The critical coupling of a confined well in three dimensions

A particle in three dimensions is kept in r < 1, with ∂ψ/∂n = −2ψ at r = 1. It has H = p² − λv, with ħ = 1 and v = (1 − r)². Enclose the coupling λ₁ above which it has a negative level.

Bounds are rounded outwards (lower ones down, upper ones up), and β is rounded up. Gaps and percentages come from the rounded numbers as printed.

The lowest state f is radial. Here ∇²f = f″ + 2f′/r, with weight r². The wall sets f′(1) = −2f(1). Let G invert f ↦ −∇²f; here Grⁿ = ((n + 4)/2 − rⁿ⁺²)/((n + 2)(n + 3)). Then 1/λ₁ is the top eigenvalue of the positive Birman–Schwinger operator K = Gv. The trace of K is (Gv)(0) = 1/3 − 5/12 + 3/20 = 1/15, so λ₁ ≥ 15.

For f > 0 and g = Kf, −∇²g = vf, so Barta's inequality and the Rayleigh quotient of g give inf f/g ≤ λ₁ ≤ ∫vfg/∫vg². Integrals use ∫rⁿ = 1/(n + 3) with the weight.

With f = 1, vf = 1 − 2r + r² and g = (1/60)h, where h = 4 − 10r² + 10r³ − 3r⁴.
  (4 − 10r² + 10r³ − 3r⁴)(f/g − 15) = 150r² − 150r³ + 45r⁴ = 45r²(r − 5/3)² + 25r² ≥ 0
  ∫vfh = 4/3 − 2 − 6/5 + 5 − 33/7 + 2 − 1/3 = 3/35
  ∫vh² = 16/3 − 8 − 64/5 + 40 − 164/7 − 34 + 212/3 − 58 + 289/11 − 13/2 + 9/13 = 2367/10010
So λ₁ ≥ 15 and λ₁ ≤ 60·(3/35)/(2367/10010) = 5720/263 < 21.75.

By the trace, K's other eigenvalues are at most 1/15 − 263/5720 ≤ 0.021 = β. This f has ∫vf² = 1/3 − 1/2 + 1/5 = 1/30, and Temple's inequality for K gives λ₁ ≥ (∫vfg − β∫vf²)/(∫vg² − β∫vfg) = (1/700 − 0.021·(1/30))/(263/4004000 − 0.021·(1/700)) = 36465/1786 > 20.41.

So 20.41 ≤ λ₁ ≤ 21.75, a gap of 6.2% of λ₁ itself. Numerically (uncertified) λ₁ ≈ 21.479. On the same scale the lower bounds 15.00, 15.00 and 20.41 miss it by 30%, 30% and 5.0%, and the upper by 1.3%.